The scattering length of the finite-range potential (1 − r²)² in the s wave, bounded by its Born series

In the continuum in three dimensions, H = −∇² + g v(r) (ħ = 1, mass ½), with v(r) = (1 − r²)² for r < 1 and v = 0 beyond. At zero energy and ℓ = 0 the radial function R approaches 1 − a/r. How tightly do N Born terms confine a at g = −4.6 and g = 25, and what changes with ℓ = 1?

Bounds are rounded outwards (lower ones down, upper ones up), as is the limit on the eigenvalues x, but coefficients in formulas go to the nearest. Percentages, except shares of μ, come from the printed numbers.

Expand R = Σ(−g)ⁿfₙ from the free solution f₀ = 1. Later orders are bounded and solve −fₙ₊₁″ − 2fₙ₊₁′/r = v fₙ with fₙ₊₁′(1) = −fₙ₊₁(1). Then a = m₀g − m₁g² + m₂g³ − …, with mₙ = fₙ₊₁(1).

v f₀ = 1 − 2r² + r⁴
f₁ = 1/6 − r²/6 + r⁴/10 − r⁶/42
m₀ = 8/105 ≈ 0.07619048
v f₁ = 1/6 − r²/2 + 3r⁴/5 − 41r⁶/105 + 31r⁸/210 − r¹⁰/42
f₂ = 281/12600 − r²/36 + r⁴/40 − r⁶/70 + 41r⁸/7560 − 31r¹⁰/23100 + r¹²/6552
m₁ = 256/27027 ≈ 0.009472009
v f₂ = 281/12600 − 38r²/525 + 18r⁴/175 − 29r⁶/315 + 223r⁸/3780 − 1376r¹⁰/51975 + 5581r¹²/675675 − 53r¹⁴/32175 + r¹⁶/6552
f₃ = 217891/75675600 − 281r²/75600 + 19r⁴/5250 − 3r⁶/1225 + 29r⁸/22680 − 223r¹⁰/415800 + 344r¹²/2027025 − 5581r¹⁴/141891750 + 53r¹⁶/8751600 − r¹⁸/2240784
m₂ = 342528/282907625 ≈ 0.001210741
m₃ ≈ 0.0001552441, m₄ ≈ 0.00001991371, m₅ ≈ 2.554537×10⁻⁶

These are moments of a positive measure μ on the eigenvalues x of the Birman–Schwinger kernel K = √v (−∇²)⁻¹ √v, and a = ∫ g dμ/(1 + gx). Here Tr K = 1/6 ≈ 0.16667, which exceeds each x, so 0 < x < 1/6. For g > −6, Jensen's inequality for dμ shows that (8g/105)/(1 + 160g/1287) is below a for repulsion and above it for attraction. For x dμ it gives a ≤ 8g/105 − (256g²/27027)/(1 + 36126g/282625). For (1 − 6x)dμ, whose mean is (m₁ − 6m₂)/(m₀ − 6m₁) ≈ 0.114036, it gives a ≥ 0.0613030g/(1 + 0.114036g) + 0.0148875g/(1 + g/6). With m₀m₂ − m₁² ≈ 2.5280×10⁻⁶, m₀m₃ − m₁m₂ ≈ 3.5997×10⁻⁷ and m₁m₃ − m₂² ≈ 4.5786×10⁻⁹, the two-point Gauss rule sharpens the first formula to (8g/105 + 0.00137688g²)/(1 + 0.142392g + 0.00181117g²). Decimals are shown rounded, while these formulas, the Born sums and the bounds use unrounded ones. The tables use such rules for N moments, fixing nodes at the ends of the range as needed (Radau, Lobatto), and gaps are relative to a as found by direct integration.

At g = −4.6 the sector has no bound state, since 4.6 < 6:
N | Born sum | lower | upper | gap
1 | −0.3505 | −1.503 | −0.350 | 138%
2 | −0.5509 | −1.210 | −0.818 | 47%
3 | −0.6688 | −0.887 | −0.8369 | 6.0%
4 | −0.7383 | −0.8424 | −0.838305 | 0.49%
5 | −0.7793 | −0.838372 | −0.83832089 | 0.0061%
Direct integration (uncertified) gives −0.83832127, so the four-term sum misses by 12% and the Gauss rule by 0.0019%.

At g = 25 the series diverges, its radius being below m₀/m₁ ≈ 8.044:
N | Born sum | lower | upper | gap
1 | 1.905 | 0.368 | 1.91 | 317%
2 | −4.015 | 0.463 | 0.759 | 61%
3 | 14.90 | 0.470 | 0.4938 | 4.9%
4 | −45.74 | 0.48584 | 0.4917 | 1.2%
5 | 148.7 | 0.48590 | 0.486161 | 0.054%
6 | −474.9 | 0.48612654 | 0.486154 | 0.0056%
Direct integration (uncertified) gives 0.48612755, so the upper bound has 95% of the slack at N = 4. The hard sphere's a ≤ 1 beats the upper bound up to N = 1.

With ℓ = 1, R approaches r − a/r², R/r = Σ(−g)ⁿfₙ, f₀ = 1 and −fₙ₊₁″ − 4fₙ₊₁′/r = v fₙ with fₙ₊₁′(1) = −3fₙ₊₁(1):
v f₀ = 1 − 2r² + r⁴
f₁ = 1/18 − r²/10 + r⁴/14 − r⁶/54
m₀ = 8/945 ≈ 0.008465608
v f₁ = 1/18 − 19r²/90 + 103r⁴/315 − 247r⁶/945 + 41r⁸/378 − r¹⁰/54
f₂ = 139/68040 − r²/180 + 19r⁴/2520 − 103r⁶/17010 + 247r⁸/83160 − 41r¹⁰/49140 + r¹²/9720
m₁ = 256/1216215 ≈ 0.0002104891
m₂ ≈ 5.981563×10⁻⁶, m₃ ≈ 1.753679×10⁻⁷
Now Tr K = 1/18 ≈ 0.055556 and Tr K² = 17/17010 ≈ 0.00099941, so 0 < x < 1/31. For g > −31, 0.00323603g/(1 + 0.0129149g) + 0.00522958g/(1 + g/31) ≤ a ≤ 8g/945 − (256g²/1216215)/(1 + 8674g/305235). At g = −4.6 that is −0.0440736 ≤ a ≤ −0.0440655, around the integrated −0.044068858, a gap of 0.018% instead of 6.0%. The Gauss rule (8g/945 + 0.0000910548g²)/(1 + 0.0356199g + 0.000179081g²) gives a ≤ −0.044068826. Numerically, the largest x is 1/33.69 instead of 1/7.795, and its share of μ 79% instead of 97%.